Keeping one direction of a positive remainder for a linear potential in three dimensions

(a) A particle in three dimensions has H = −∇² + V with V = r (ħ²/2m = 1). E₀ is its lowest energy. Compare V with a solvable potential, then improve that bound by the Cauchy–Schwarz inequality.
(b) E₀ is its lowest energy with angular momentum ℓ = 1. The rest is as in (a).
(c) E₀ is its lowest energy with angular momentum ℓ = 2. The rest is as in (a).

Bounds are rounded outwards (lower ones down, upper ones up). Percentages come from the rounded numbers as printed.

(a) The ground state has no node, so work among radial states. Here ∇²ψ = ψ″ + 2ψ′/r, with weight r².

With the Coulomb potential V₀ = −2/r, H₀ has levels eₙ = −1/(n + 1)². It has φ = e^(−r) at energy e₀ = −1 and a gap Δ = 3/4 above it. The remainder P = V − V₀ − 14/5 is nonnegative,
  r(V − V₀ − 14/5) = r² − 14r/5 + 2 = (r − 7/5)² + 1/25 ≥ 0
and dropping it gives E₀ ≥ −1 + 14/5 = 9/5.

Keep instead P ≥ |Pφ⟩⟨Pφ|/⟨P⟩ and H₀ ≥ e₀ + Δ(1 − |φ⟩⟨φ|). Their sum exceeds e₀ by at least the lower eigenvalue δ of a 2 × 2 matrix on the span of φ and Pφ, with trace Δ + ⟨P²⟩/⟨P⟩ and determinant Δ⟨P⟩. Averaging over the normalized φ², ⟨rⁿ⁺¹⟩/⟨rⁿ⟩ = (n + 3)/2, so ⟨1/r²⟩ = 2, ⟨1/r⟩ = 1, ⟨r⟩ = 3/2 and ⟨r²⟩ = 3. Then
  ⟨P⟩ = ⟨r − 14/5 + 2/r⟩ = 3/2 − 14/5 + 2 = 7/10
  ⟨P²⟩ = ⟨r² − 28r/5 + 296/25 − 56/(5r) + 4/r²⟩ = 3 − 42/5 + 296/25 − 56/5 + 8 = 81/25
  trace = 3/4 + (81/25)/(7/10) = 753/140 and determinant = 21/40
so E₀ ≥ 9/5 + δ = 9/5 + 753/280 − √((753/280)² − 21/40) > 1.89. From above, φ itself gives E₀ ≤ 9/5 + 7/10 = 5/2 = 2.5.

The state ψ = e^(−a²r²/2) has ⟨rⁿ⁺²⟩/⟨rⁿ⟩ = (n + 3)/(2a²) and ⟨r⟩ = 2/(√π·a), and kinetic energy 3a²/2. So ⟨H⟩ = 3a²/2 + 2/(√π·a), which has a minimum near a = 0.722, and a = 2/3 gives E₀ ≤ 2/3 + 3/√π < 2.36.

So 1.89 ≤ E₀ ≤ 2.36, a gap of 20% of the zero-point energy. Numerically (uncertified) E₀ ≈ 2.338. On the same scale the lower bounds 1.80 and 1.89 miss it by 23% and 19%, and the upper bounds 2.50 and 2.36 by 6.9% and 0.94%. The projection recovers 17% of what dropping P lost.

(b) Writing ψ = rYf(r), with Y a spherical harmonic, makes f a radial function in 5 dimensions, with ∇²f = f″ + 4f′/r and weight r⁴.

With the Coulomb potential V₀ = −4/r, H₀ has levels eₙ = −4/(n + 2)². It has φ = e^(−r) at energy e₀ = −1 and a gap Δ = 5/9 above it. The remainder P = V − V₀ − 4 is nonnegative,
  r(V − V₀ − 4) = r² − 4r + 4 = (r − 2)² ≥ 0
and dropping it gives E₀ ≥ −1 + 4 = 3.

Averaging over the normalized φ², ⟨rⁿ⁺¹⟩/⟨rⁿ⟩ = (n + 5)/2, so ⟨1/r²⟩ = 1/3, ⟨1/r⟩ = 1/2, ⟨r⟩ = 5/2 and ⟨r²⟩ = 15/2. Then
  ⟨P⟩ = ⟨r − 4 + 4/r⟩ = 5/2 − 4 + 2 = 1/2
  ⟨P²⟩ = ⟨r² − 8r + 24 − 32/r + 16/r²⟩ = 15/2 − 20 + 24 − 16 + 16/3 = 5/6
  trace = 5/9 + (5/6)/(1/2) = 20/9 and determinant = 5/18
so E₀ ≥ 3 + δ = 3 + 10/9 − √((10/9)² − 5/18) = 37/9 − √310/18 > 3.132. From above, φ itself gives E₀ ≤ 3 + 1/2 = 7/2 = 3.5.

The state f = e^(−a²r²/2) has ⟨rⁿ⁺²⟩/⟨rⁿ⟩ = (n + 5)/(2a²) and ⟨r⟩ = 8/(3√π·a), and kinetic energy 5a²/2. So ⟨H⟩ = 5a²/2 + 8/(3√π·a), which has a minimum near a = 0.670, and a = 2/3 gives E₀ ≤ 10/9 + 4/√π < 3.368.

So 3.132 ≤ E₀ ≤ 3.368, a gap of 7.0% of the height above the bottom of the well. Numerically (uncertified) E₀ ≈ 3.3613. On the same scale the lower bounds 3.000 and 3.132 miss it by 11% and 6.8%, and the upper bounds 3.500 and 3.368 by 4.1% and 0.20%. The projection recovers 37% of what dropping P lost.

(c) Writing ψ = r²Yf(r), with Y a spherical harmonic, makes f a radial function in 7 dimensions, with ∇²f = f″ + 6f′/r and weight r⁶.

With the Coulomb potential V₀ = −6/r, H₀ has levels eₙ = −9/(n + 3)². It has φ = e^(−r) at energy e₀ = −1 and a gap Δ = 7/16 above it. The remainder P = V − V₀ − 39/8 is nonnegative,
  r(V − V₀ − 39/8) = r² − 39r/8 + 6 = (r − 39/16)² + 15/256 ≥ 0
and dropping it gives E₀ ≥ −1 + 39/8 = 31/8.

Averaging over the normalized φ², ⟨rⁿ⁺¹⟩/⟨rⁿ⟩ = (n + 7)/2, so ⟨1/r²⟩ = 2/15, ⟨1/r⟩ = 1/3, ⟨r⟩ = 7/2 and ⟨r²⟩ = 14. Then
  ⟨P⟩ = ⟨r − 39/8 + 6/r⟩ = 7/2 − 39/8 + 2 = 5/8
  ⟨P²⟩ = ⟨r² − 39r/4 + 2289/64 − 117/(2r) + 36/r²⟩ = 14 − 273/8 + 2289/64 − 39/2 + 24/5 = 301/320
  trace = 7/16 + (301/320)/(5/8) = 777/400 and determinant = 35/128
so E₀ ≥ 31/8 + δ = 31/8 + 777/800 − √((777/800)² − 35/128) > 4.027. From above, φ itself gives E₀ ≤ 31/8 + 5/8 = 9/2 = 4.5.

The state f = e^(−a²r²/2) has ⟨rⁿ⁺²⟩/⟨rⁿ⟩ = (n + 7)/(2a²) and ⟨r⟩ = 16/(5√π·a), and kinetic energy 7a²/2. So ⟨H⟩ = 7a²/2 + 16/(5√π·a), which has a minimum near a = 0.637, and a = 2/3 gives E₀ ≤ 14/9 + 24/(5√π) < 4.264.

So 4.027 ≤ E₀ ≤ 4.264, a gap of 5.6% of the height above the bottom of the well. Numerically (uncertified) E₀ ≈ 4.2482. On the same scale the lower bounds 3.875 and 4.027 miss it by 8.8% and 5.2%, and the upper bounds 4.500 and 4.264 by 5.9% and 0.37%. The projection recovers 41% of what dropping P lost. Temple's inequality can't use this φ and this gap, because ⟨P⟩ ≥ Δ.